TM gap above band 4 of a rectangular photonic crystal of square rods, with plane group p2mm

Light in the plane of an infinite crystal obeys −∇²E = (2πν)² εE, for the field perpendicular to the plane, where ν is 1 over the vacuum wavelength. The cell is spanned by perpendicular vectors of lengths 1 and 0.8. With centres in fractional coordinates, ε = 16 in squares of side 0.1 (parallel to the axes) centred at (0.2, 1/4), (0.2, 3/4), (0.8, 1/4) and (0.8, 3/4); ε = 16 in squares of side 0.06 (parallel to the axes) centred at (1/2, 0.2) and (1/2, 0.8); and ε = 1 elsewhere. Bound max ν₄(k) and min ν₅(k) over the Brillouin zone.

Bounds, including that on |k|, are rounded outwards (lower ones down, upper ones up). So are the percentages that bound gap/midgap, which come from the printed bounds on ν.

Wave vectors are listed in the reciprocal basis, so exp(2πi G·r) is periodic for integers G = (h, j), and |G|² = h² + 1.5625j². The squares fill f = 4×0.1²/0.8 ≈ 0.05000 and 2×0.06²/0.8 ≈ 0.009000 of the cell. So ε has mean 1.885 and Fourier coefficients 15 × Σ f F S, where F is the product of sin x/x at x = π × side × each Cartesian component of G, and S is the mean of exp(−2πi G·r) over the centres. These are the first few, with each entry calculated from unrounded values:

G | G² | F | S | coefficient
(1, 0) | 1 | 0.984, 0.994 | 0.309, −1 | 0.094
(0, 1) | 1.5625 | 0.974, 0.991 | 0, 0.309 | 0.041
(1, 1) | 2.5625 | 0.959, 0.985 | 0, −0.309 | −0.041
(2, 0) | 4 | 0.935, 0.976 | −0.809, 1 | −0.436
(2, 1) | 5.5625 | 0.912, 0.967 | 0, 0.309 | 0.040
(0, 2) | 6.25 | 0.900, 0.963 | −1, −0.809 | −0.780
(1, 2) | 7.25 | 0.886, 0.958 | −0.309, 0.809 | −0.101

Write [g] for a function's matrix in the kept plane waves. Ritz's method, with [ε], gives upper bounds. By Cauchy–Schwarz, multiplication by a positive g is at least the operator that is [1/g]⁻¹ on those waves and 0 on the rest. Apply that to g = c − ε, with a constant c > 16. The omitted waves then decouple and see ε = c. So replacing [ε] by c − [1/g]⁻¹ gives lower bounds, so long as each omitted wave has |k + G|² ≥ cν².

Symmetry and time reversal leave 1/4 of the zone, a quadrilateral with corners Γ = (0, 0), X = (1/2, 0), Y = (0, 1/2) and S = (1/2, 1/2). There |k| ≤ 0.801, so c = (least omitted |G| − 0.801)²/0.94², rounded down, serves up to ν = 0.94. Where a coarse search puts the edges:

waves | next G² | c | ν₄ at Γ | ν₅ at Γ | time
15 | 6.25 | 3.26 | ≤ 0.811, no lower bound | ≤ 0.818, no lower bound | 4 ms
47 | 18.0625 | 13.4 | ≤ 0.765, no lower bound | ≤ 0.785, no lower bound | 5 ms
133 | 55.0625 | 49.5 | [0.717, 0.740] | [0.737, 0.769] | 32 ms
353 | 140.5625 | 138 | [0.7316, 0.7364] | [0.7582, 0.7632] | 0.3 s

With 353 waves, the symmetry points and corners have:

k | vacuum ν² | ν₄ | ν₅
Γ | 0, 1 (×2), 25/16 (×2) | [0.731, 0.737] | [0.758, 0.764]
X | 1/4 (×2), 29/16 (×4) | [0.709, 0.715] | [0.832, 0.839]
Y | 0.39 (×2), 1.39 (×4) | [0.658, 0.663] | [0.833, 0.840]
S | 0.64 (×4), 2.64 (×4) | [0.556, 0.560] | [0.867, 0.874]

The quadratic form is convex in k. So on a triangle, the top Ritz value in the centre's four lowest states is greatest at a corner, and bounds ν₄ from above. Five triangles give ν₄ ≤ 0.7714:

corners | its ν there
Γ, Y, (1/4, 1/4) | 0.7714, 0.6866, 0.7077
Γ, X, (1/4, 1/4) | 0.7580, 0.7293, 0.7152
(1/4, 1/4), Y, S | 0.7102, 0.7153, 0.5831
(1/4, 1/4), X, (1/2, 1/4) | 0.7029, 0.7415, 0.6765
(1/4, 1/4), (1/2, 1/4), S | 0.7146, 0.6752, 0.5754

For ν₅, take the lower-bound form, replace it by its tangent in k at the centre, and add a large penalty, of rank four, on its own four lowest states there. The least eigenvalue is then at most ν₅², and concave in k, so it's least at a corner. Five triangles give ν₅ ≥ 0.7176:

corners | its ν there
Γ, Y, (1/4, 1/4) | 0.7176, 0.8016, 0.7997
Γ, (1/4, 0), (1/4, 1/4) | 0.7252, 0.7954, 0.8073
(1/4, 0), X, (1/4, 1/4) | 0.7974, 0.8240, 0.8076
(1/4, 1/4), Y, S | 0.8090, 0.7948, 0.8467
(1/4, 1/4), X, S | 0.8119, 0.8114, 0.8395

Now bisect the worst cell repeatedly, each half keeping its parent's bound if that is better.

triangles | max ν₄ ≤ | min ν₅ ≥ | gap/midgap ≥ | time
2 + 2 | 0.8113 | 0.6696 | not proved | 0.1 s
5 + 5 | 0.7714 | 0.7176 | not proved | 0.4 s
20 + 20 | 0.7367 | 0.7578 | 2.8% | 2.1 s
80 + 80 | 0.7364 | 0.7582 | 2.9% | 9.2 s

So 0.7364 < ν < 0.7582 has no TM mode. Conversely ν₄ ≥ 0.7316 at Γ and ν₅ ≤ 0.7632 there too, which encloses both edges and limits the ratio to 4.3%. Before rounding, the cutoff's uncertainty in those two levels makes up nearly all of the enclosures' combined width. Those two Ritz states hold 89% and 55% of their electric energy where ε = 16.

TE modes fill this gap: band 2 runs from below 0.479 at X to above 0.886 at Γ.

With 147 waves and other sizes:

side | max ν₄ | min ν₅
0.07, 0.03 | [0.860, 0.926] | [0.877, 0.927]
0.09, 0.05 | [0.751, 0.790] | [0.771, 0.820]
0.11, 0.07 | [0.671, 0.696] | [0.679, 0.718]
0.13, 0.09 | [0.605, 0.630] | [0.607, 0.632]